Dicke model of 2 + 10 qubits with a direct dipole coupling

Qubits with Pauli matrices X, Y, Z form groups of N = 2 and 10, and Σₛ sums over group s. They couple to an untruncated mode through q = a + a† and yₛ = ΣₛXᵢ/√Nₛ. In units of a's quantum,
H = a†a + 0.25Σ₁Zᵢ + 0.75Σ₂Zᵢ + 0.4qy₁ + 0.2qy₂ − 0.1y₁y₂.
Enclose the ground energy E over all spin sectors, and ⟨q²⟩.

Bounds are rounded outwards (lower ones down, upper ones up), and product states' energies are rounded up. Gaps come from the printed numbers.

With |A|² = A†A, a†a = |a − a†|²/4 + q²/4 − 1/2, so the commuting coordinates x = (q, y₁, y₂) have the potential xᵀKx/4, with K = [1, 0.8, 0.4; 0.8, 0, −0.2; 0.4, −0.2, 0]. The qubits' splittings are Δ = 0.5, 1.5. If each group were an oscillator (Holstein–Primakoff), the squared frequencies would be the eigenvalues of diag(1, 0.5, 1.5)(K + diag(0, 0.5, 1.5)), so z³ − 3.5z² + 2.4725z + 0.3435 = 0 and z ≈ −0.118, 1.20, 2.42. A negative root means that ⟨X⟩ = 0 is unstable at large N, so there is no estimate. A product state with ⟨X⟩ = 0.803, 0.138, and each mode in its best Gaussian state, gives E ≤ −8.069. Ritz's method on 1023 permutation-symmetric states about ⟨X⟩ = 0 gives E ≤ −8.198, a gain of C ≈ 0.129.

From below, subtract |A|²/4 for one operator A on each mode and each qubit, as if the ground state were a Gaussian in x.
For a: A = (a − a†) + 0.915q + 0.692y₁ + 0.181y₂. Its commutator leaves (0.915 − 1)/2 = −0.0425.
For a qubit of group 1: A = −icY + 0.965(X − y₁/√2) + (0.338q + 0.635y₁ − 0.089y₂)/√2. Its own X has the weight 0.965 + (0.635 − 0.965)/2 = 0.8, so c = 0.5/0.8 ≈ 0.62500 makes the commutator supply 0.25Z. In the sum over the group, Σ(X − y/√N)² = N − y² and its cross terms cancel, so the group costs 2(c² + 0.965²)/4 ≤ 0.661.
For a qubit of group 2: A = −icY + 1.233(X − y₂/√10) + (0.218q − 0.221y₁ + 1.216y₂)/√10. Its own X has the weight 1.233 + (1.216 − 1.233)/10 = 1.2313, so c = 1.5/1.2313 ≈ 1.2182, and the cost is 10(c² + 1.233²)/4 ≤ 7.511.
Let W's rows be the linear forms in x that end each A. What is left of K is
K + diag(0, 0.965², 1.233²) − WᵀW = [0.001007, 0.000368, −0.000621; 0.000368, 0.000295, −0.000001; −0.000621, −0.000001, 0.000951].
That is positive semidefinite, with the nonzero pivots 0.0010, 1.6e-4, 2.5e-4, so E ≥ −0.0425 − 0.661 − 7.511 = −8.2145.

With more digits, and with parts of W left out:
restriction | lower bound | gap/C | time
no x in the mode's A (adiabatic) | −8.572 | 2.9 | 20 ms
W diagonal | −8.957 | 5.9 | 20 ms
no q in the qubits' A | −8.282 | 0.65 | 10 ms
no y in the mode's A | −8.432 | 1.8 | 20 ms
no restriction | −8.214 | 0.12 | 20 ms

Re-optimized squares give H + 0.05q² ≥ −8.122 and H − 0.05q² ≥ −8.345. Subtracting E ≤ −8.198 and dividing shows 1.52 ≤ ⟨q²⟩ ≤ 2.94 in the ground state, where a's vacuum has 1.

With one thing changed, and C taken afresh in each row:
change | product state's ⟨X⟩ | its energy | oscillator estimate | E | gap/C
mode–qubit couplings × 0.25 | 0, 0 | −8.000000 | −8.014127 | [−8.013864, −8.013826] | 0.0027
× 0.5 | 0, 0 | −8.00000 | −8.04573 | [−8.04272, −8.04226] | 0.011
× 0.75 | 0, 0 | −8.0000 | −8.1399 | [−8.1011, −8.0978] | 0.034
× 1.5 | 0.972, 0.326 | −8.635 | unstable | [−8.761, −8.697] | 1.0
× 2 | 0.994, 0.561 | −9.876 | unstable | [−9.987, −9.922] | 1.4
each N × 4 | 0.803, 0.138 | −32.276 | unstable | [−32.424, −32.364] | 0.68
each N × 20 | 0.803, 0.138 | −161.380 | unstable | [−161.524, −161.442] | 1.3